Order of two Bloch levels at Γ in a simple cubic lattice with space group P4̄3m

A particle in the infinite continuum has H = −∇² + V, with

V = −0.1 C₁ − 0.3 C₂
C₁ = cos x + cos y + cos z
C₂ = sin x sin y sin z

Lengths are in units of a/2π and energies of (2πħ/a)²/2m, for a cube of side a. Reciprocal vectors G = (h, j, l) have integer entries, and |G|² = h² + j² + l².

At Bloch vector k = (0, 0, 0), sector A is even under (x, y, z) → (−y, −x, z) and (z, x, y). Sector B is odd under (−z, y, −x) and (−z, −y, x). Bound their lowest levels, E_A and E_B, and Δ = E_B − E_A. “+ cyclic” adds the two images, under x → y → z → x, of all the terms before it in its sum.

Bounds and percentage ranges are rounded outwards (lower limits down, upper ones up). Percentages, and bounds on Δ for this V, come from the printed numbers.

Term by term V ≥ −(0.1×3 + 0.3×1) = −0.6, and subdividing the cell proves V ≥ v = −0.352.

Sector A has symmetrized waves of kinetic energy 0, 1, 2, …, of which six are needed.

function | kinetic energy t | mean square
f₁ = 1 | 0 | 1
f₂ = cos x + cos y + cos z | 1 | 3/2
f₃ = cos(x + y) + cos(x − y) + cyclic | 2 | 3
f₄ = sin x sin y sin z | 3 | 1/8
f₅ = cos 2x + cos 2y + cos 2z | 4 | 3/2
f₆ = sin 2x sin y sin z + cyclic | 6 | 3/8

C₁f₁ = f₂
C₂f₁ = f₄
Vf₁ = −0.1 f₂ − 0.3 f₄
C₁f₂ = (3/2) f₁ + f₃ + (1/2) f₅
C₂f₂ = (1/2) f₆
Vf₂ = −0.15 f₁ − 0.1 f₃ − 0.05 f₅ − 0.15 f₆

So f₁ has energy θ = 0, and squared couplings (after normalization) w₂ = 0.1²×(3/2) = 0.015 and w₄ = 0.3²/8 = 0.01125. Orthogonal to f₁ and f₂, H ≥ t + v ≥ 2 − 0.352 = 1.648. So E = −0.0192 is a lower bound if the Schur complement of H − E on f₁ and f₂ is nonnegative. Each other function lowers that by at most the product of its couplings over t + v − E, which leaves [[a, b], [b, c]], with
a = 0.0192 − 0.01125/2.6672 ≥ 0.01498
c = 1.5288 − 0.03/1.6672 − 0.00375/3.6672 − 0.0084375/5.6672 ≥ 1.50829
b = −0.15
As a > 0 and ac ≥ b², E_A ≥ −0.0192. From above, f₁ + u f₂ has energy (−0.3 u + 1.5 u²)/(1 + 1.5 u²), and u = 0.099 gives E_A ≤ −0.0147.

Sector B starts at t = 1, 2, 4, …, of which seven are needed.

function | t | mean square
g₁ = cos x − cos z | 1 | 1
g₂ = cos x cos y − cos y cos z | 2 | 1/2
g₃ = cos 2x − cos 2z | 4 | 1
g₄ = cos 2x cos y − cos y cos 2z | 5 | 1/2
g₅ = cos x cos 2y − cos 2y cos z | 5 | 1/2
g₆ = sin 2x sin y sin z − sin x sin y sin 2z | 6 | 1/4
g₇ = sin 2x sin 2y sin z − sin x sin 2y sin 2z | 9 | 1/4

C₁g₁ = g₂ + (1/2) g₃
C₂g₁ = (1/2) g₆
Vg₁ = −0.1 g₂ − 0.05 g₃ − 0.15 g₆
C₁g₂ = (1/2) g₁ + (1/2) g₄ + (1/2) g₅
C₂g₂ = (1/4) g₇
Vg₂ = −0.05 g₁ − 0.05 g₄ − 0.05 g₅ − 0.075 g₇

Here θ = 1, and w₂ = 0.1²/2 = 0.005, w₃ = 0.05² = 0.0025 and w₆ = 0.15²/4 = 0.005625. Keeping g₁ and g₂, with E = 0.9928 below 4 − 0.352:
a = 0.0072 − 0.0025/2.6552 − 0.005625/4.6552 ≥ 0.00505
c = 0.5036 − 0.0025/3.6552 − (9/6400)/7.6552 ≥ 0.50273
b = −0.05
As a > 0 and ac ≥ b², E_B ≥ 0.9928. From above, g₁ + u g₂ has energy (1 − 0.1 u + u²)/(1 + 0.5 u²), and u = 0.1 gives E_B ≤ 0.9951.

So far 1.0075 ≤ Δ ≤ 1.0143, which already puts A lower. Now let P project on a sector's n functions of least kinetic energy, listed above or not. Ritz's upper bound ignores the rest. Schur's lower bound keeps the couplings to them, but lowers V to −0.352 among them. Aronszajn's lowers W = V + 0.352 ≥ 0 to WP(PWP)⁻¹PW, and also bounds the second level, which Temple's inequality needs.

sector | n | Ritz (upper) | Schur | Aronszajn | Temple | (upper − best lower)/splitting | time
A | 1 | 0.000 | −0.027 | −0.025 | −0.037 | 2.5% | 4 ms
A | 3 | −0.0149 | −0.0192 | −0.0191 | −0.0261 | 0.42% | 4 ms
A | 7 | −0.018598 | −0.018626 | −0.018626 | −0.018755 | 0.0028% | 5 ms
A | 16 | −0.01862413 | −0.01862429 | −0.01862429 | −0.01862587 | 1.6×10⁻⁵% | 5 ms
B | 1 | 1.0000 | 0.9902 | 0.9905 | 0.9803 | 0.94% | 3 ms
B | 3 | 0.9942 | 0.9929 | 0.9929 | 0.9885 | 0.13% | 3 ms
B | 8 | 0.9930713 | 0.9930680 | 0.9930680 | 0.9930455 | 0.00033% | 4 ms

Hence 1.01169213 ≤ Δ ≤ 1.01169559, and A is lower. Among all the levels at this k (uncertified), E_A is band 1.

First-order perturbation theory gives Δ = 1. Second order gives 0 − 0.015/1 − 0.01125/3 ≈ −0.01875000 for A, which is provably too low, by about 0.012% of |Δ|. For B it gives 1 − 0.005/1 − 0.0025/3 − 0.005625/5 ≈ 0.99304167, which is provably too low, by 0.0026% to 0.0030% of |Δ|.

With λV in place of V, the two unrounded second-order sums predict Δ ≈ 1 + 0.01179 λ².

λ | predicted | certified Δ
−1 | 1.01 | [1.01, 1.02]
0.25 | 1.00 | [1.00, 1.01]
0.5 | 1.00 | [1.00, 1.01]
1 | 1.01 | [1.01, 1.02]
2 | 1.05 | [1.04, 1.05]
4 | 1.19 | [1.16, 1.17]